Consistent marginals for the spin-½ Heisenberg chain of linked triangles

Each cell n ∈ ℤ has spins aₙ, bₙ and cₙ of length ½ (ħ = 1), and

H = Σₙ [aₙ·bₙ + bₙ·cₙ + aₙ·cₙ + 2 cₙ·aₙ₊₁].

Bound the ground-state energy per cell, e, by requiring a cluster's density matrix to look translation invariant.

Gaps and percentages come from the printed, rounded numbers, unless stated otherwise.

On the consecutive sites a₁, b₁, c₁, a₂, b₂, c₂, a₃, b₃ (written a₁…b₃), sharing each term equally among its copies gives

K = (1/3) (a₁·b₁ + a₂·b₂ + a₃·b₃) + (1/2) (b₁·c₁ + b₂·c₂ + a₁·c₁ + a₂·c₂) + c₁·a₂ + c₂·a₃,

whose translates add up to H. The lowest sectors of K begin at −1.940 for total spin 0 (14 multiplets), −1.834 for 1 (28) and −1.597 for 2 (20). So e ≥ −1.940 (bounds are verified and rounded outwards). Averaged over translations, the true state has the same reduced density matrix (marginal) on a₁…b₂ and a₂…b₃, and minimizing ⟨K⟩ under that condition raises the bound to −1.821. To see what matters, each row below requires one more operator to have the same mean on all its copies in the cluster. Each was picked for its gain and simplicity, from up to 13 tried at that step.

operator | copies' means in the previous optimal density matrix | e ≥ | part of the full gain so far | lost if only this row is dropped (from unrounded values)
aₙ·bₙ | −0.75, −0.03, −0.40 | −1.841 | 83% | 28%
cₙ·aₙ₊₁ | −0.617, −0.649 | −1.835 | 88% | 7%
aₙ·cₙ | −0.15, 0.01 | −1.830 | 92% | 0.3%
bₙ·bₙ₊₁ | −0.49, −0.22 | −1.826 | 96% | 6%
bₙ·cₙ | −0.253, −0.272 | −1.825 | 97% | 2%
(aₙ·cₙ)(aₙ₊₁·bₙ₊₁) | 0.001, −0.042 | −1.822 | 99% | 2%

The multipliers of these conditions add terms that cancel between translates. Rounded, they give the certificate

K′ = 0.12 a₁·b₁ + 0.86 a₂·b₂ + 0.02 a₃·b₃ + 0.66 b₁·c₁ + 0.34 b₂·c₂ + 0.44 a₁·c₁ + 0.56 a₂·c₂ + 1.82 c₁·a₂ + 0.18 c₂·a₃ − 0.08 b₁·b₂ + 0.08 b₂·b₃ + 0.12 (a₁·c₁)(a₂·b₂) − 0.12 (a₂·c₂)(a₃·b₃).

The lowest sectors of K′ begin at −1.824 for total spin 0, −1.818 for 1 and −1.711 for 2. So e ≥ −1.824. The last row's −1.822 uses the multipliers before rounding, and the full −1.821 uses all the conditions, in separate certificates.

Matrix-product states of bond dimension χ give e ≤ −1.739 (χ = 2), −1.789 (χ = 4), −1.801 (χ = 8), −1.803 (χ = 16) and −1.8033 (χ = 32). The best product state found has −0.8750, so the correlation energy is about 0.9283. The table's three lower bounds impose no condition, equal means for the terms of H, and equal marginals. The gap from the third to −1.8033 is given relative to the correlation energy.

best cluster tried of each length | states | no condition | terms of H | marginals | gap | time
a₁…a₂ | 16 | −2.25 | −2.25 | −2.25 | 48% | 0.03 s
a₁…b₂ | 32 | −1.902 | −1.869 | −1.869 | 7.1% | 0.05 s
a₁…c₂ | 64 | −2.25 | −1.869 | −1.869 | 7.1% | 0.07 s
a₁…a₃ | 128 | −1.985 | −1.837 | −1.837 | 3.6% | 0.1 s
a₁…b₃ | 256 | −1.940 | −1.829 | −1.821 | 1.9% | 0.1 s
b₁…a₄ | 512 | −1.900 | −1.824 | −1.817 | 1.5% | 0.1 s
a₁…a₄ | 1024 | −1.949 | −1.818 | −1.815 | 1.3% | 0.5 s
a₁…b₄ | 2048 | −1.892 | −1.817 | −1.8133 | 1.1% | 1 s
a₁…c₄ | 4096 | −1.993 | −1.815 | −1.8133 | 1.1% | 9 s

Hence −1.8133 ≤ e ≤ −1.8033. The lower bound comes from the marginals on a₁…b₄, by a separate certificate that is not printed. On a₁…c₄, operators outside H close 15% of the gap left at −1.815.

uncertified mean | optimum on 8 spins | on 12 | trial state
aₙ·bₙ | −0.272 | −0.267 | −0.259
bₙ·cₙ | −0.267 | −0.267 | −0.259
aₙ·cₙ | −0.015 | −0.006 | −0.010
cₙ·aₙ₊₁ | −0.633 | −0.636 | −0.638
bₙ·bₙ₊₁ | −0.368 | −0.357 | −0.315
(aₙ·cₙ)(aₙ₊₁·bₙ₊₁) | −0.035 | −0.038 | −0.031

The optimum has entropy 1.45 bits on a₁…b₃ but 2.03 on a₁…b₂, a drop that no translation-invariant state can have. On a₁…c₄ the drop is 2.5 bits.

With coefficient g on O = cₙ·aₙ₊₁, equal marginals within a₁…a₄ and freshly optimized trial states with χ ≤ 16 give:

g | e ≥ | e ≤ | product state | gap | ⟨O⟩ at the optimum | in the trial state
0.5 | −0.9685 | −0.9610 | −0.5000 | 1.6% | −0.473 | −0.460
1 | −1.222 | −1.210 | −0.625 | 2.1% | −0.540 | −0.536
2 | −1.815 | −1.803 | −0.8750 | 1.3% | −0.636 | −0.638
3 | −2.4774 | −2.4684 | −1.1250 | 0.67% | −0.685 | −0.687
4 | −3.1758 | −3.1686 | −1.3750 | 0.40% | −0.709 | −0.711